Rotational levels of ²⁴Mg⁶³Cu up to J = 80

For the ²Σ⁺ state of ²⁴Mg⁶³Cu, with electron spin ignored, let ρ = r/(2.523 Å) > 0 be the scaled bond length and z = 1 − 1/ρ. At rotational quantum number J, in cm⁻¹,

H_J = 0.1525(−d²/dρ² + J(J + 1)/ρ²) + V, V = 82000z² − 101000z³ − 133000z⁴ − 181000z⁵ + 2100000z⁶.

The constant B = 0.1525 belongs to the reduced mass 17.366 u. V was fitted to B3LYP/def2-TZVPP energies from 2.21 to 3.09 Å (rms error 1 cm⁻¹ about its unrounded minimum) and made to keep a single well outside that range; the rounded numbers define H_J.

Bound the lowest eigenvalue E(J) for J ≤ 80, and the rotational constant B₀ = 0.1525⟨1/ρ²⟩ of the J = 0 state. All claims are about this model, not about experiment.

Bounds, including the coefficients of linear ones, the range of B₀'s percentage change and any figure marked "at least", are rounded outwards (lower ones down, upper ones up). Gaps and percentages come from the printed numbers.

By Sturm's theorem V ≥ 51990(z − 0.00041)² − 0.03 for all z < 1. The right side is Kratzer's potential, 51990/ρ² − 103937.4/ρ + 51947.35. Its 1/ρ² term joins the centrifugal one, leaving a Coulomb problem at any J. With g = 51990/0.1525 = 340918.033 and n = ½ + √(g + (J + ½)²),

E(J) ≥ 51990·0.99959²·(1 − g/n²) − 0.03.

At J = 0, n = 584.382080 and E ≥ 88.8; at J = 80, n = 589.905024 and E ≥ 1055.3. The curve 51700z², also under V and with its own g = 339016.393, gives a lower bound β on the next level when n is raised by 1.

Trial functions ρ^p exp(−bρ) have rational moments. For J = 0 take p = 731.9 and b = 730, so that (1463.8 − k)⟨zᵏ⁺¹⟩ = (3.8 − 2k)⟨zᵏ⟩ + k⟨zᵏ⁻¹⟩ and ⟨z⟩ = 0.00260, ⟨z²⟩ = 0.00068681, ⟨z³⟩ = 3.46×10⁻⁶, ⟨z⁴⟩ = 1.41×10⁻⁶, ⟨z⁵⟩ = 5.43×10⁻⁹ and ⟨z⁶⟩ = 4.79×10⁻⁹. The kinetic energy is 0.1525·730²/1462.8 = 55.556 and ⟨V⟩ = 56.319 − 0.349 − 0.187 − 0.001 + 0.010. The sum ε, rounded up below, is an upper bound, and with the variance σ² Temple's lower bound is ε − σ²/(β − ε).

J | Kratzer's bound | p | b | ε | σ² | β | Temple's bound
0 | 88.8 | 731.9 | 730 | 111.35 | 19.9 | 265.3 | 111.21
20 | 152.6 | 729.5 | 727 | 175.06 | 20.2 | 328.8 | 174.92
40 | 336.9 | 727.2 | 723 | 359.53 | 20.5 | 512.3 | 359.39
60 | 639.2 | 722.9 | 716 | 663.10 | 21.1 | 813.3 | 662.95
80 | 1055.3 | 717.7 | 707 | 1082.97 | 21.8 | 1227.6 | 1082.81

At J = 80 the gap between the bounds, relative to the rotational energy 971.6, is 2.8% with Kratzer's curve (200 ms) and 0.016% with Temple's (70 ms, given β). Mixing in the powers ρ^(p−2) to ρ^(p+2) gives [1082.93058, 1082.93073], or 1.5×10⁻⁵% (5 ms, given β, p and b), and with ρ^(p−4) to ρ^(p+4) the gap is 1.0×10⁻⁷% (6 ms). Those nine functions give 111.317078 ≤ E(0) ≤ 111.317080, 175.021788 ≤ E(20) ≤ 175.021790, 359.496751 ≤ E(40) ≤ 359.496752, 663.063849 ≤ E(60) ≤ 663.063850 and 1082.930703 ≤ E(80) ≤ 1082.930704.

H_J is linear in λ = J(J + 1), so E is a minimum of linear functions and concave in λ. It lies above the chord from λ = 0 to 6480, and below the line given by the J = 0 trial function, whose ⟨1/ρ²⟩ is 1460²/(1463.8·1462.8). For all 81 values of J at once,

111.317 + 0.14994λ ≤ E(J) ≤ 111.35 + 0.151813λ.

At J = 40 (λ = 1640) this reads 357.2186 ≤ E ≤ 360.32332. The chord loses 2.3 there, against 23 for Kratzer's curve.

B₀ is the slope at λ = 0, so it lies between the slopes of the chords on either side. The operator is just as well defined for the unphysical λ = ±¼. Thirteen functions give E ≥ 111.279129545 at λ = −¼, E ≤ 111.317079029 at 0 and E ≥ 111.355028475 at ¼, so 0.15179778 ≤ B₀ ≤ 0.15179794. Zero-point motion thus changes the rotational constant of ²⁴Mg⁶³Cu by −0.4605% to −0.4603%. Dunham's first-order estimate, with ω = 2√(0.1525·82000) and a₁ = −101000/82000 − 2, is B + 3B²(1 + a₁)/ω = 0.15180381, too high by at least 5.8×10⁻⁶.

Concavity also makes the rigid rotor E(0) + B₀λ an upper bound. Its certified excess, beside the usual centrifugal estimate (0.1525²/82000)λ², is:

J | excess | estimate
20 | [0.050355, 0.050427] | 0.050029
40 | [0.76868, 0.76896] | 0.76281
60 | [3.83310, 3.83370] | 3.7992
80 | [12.0359, 12.0371] | 11.909

At J = 80 the estimate is too low by at least 0.12.

Gaps and ratios use the printed bounds unless stated. Intermediate decimals and uncertified values are each rounded from full precision.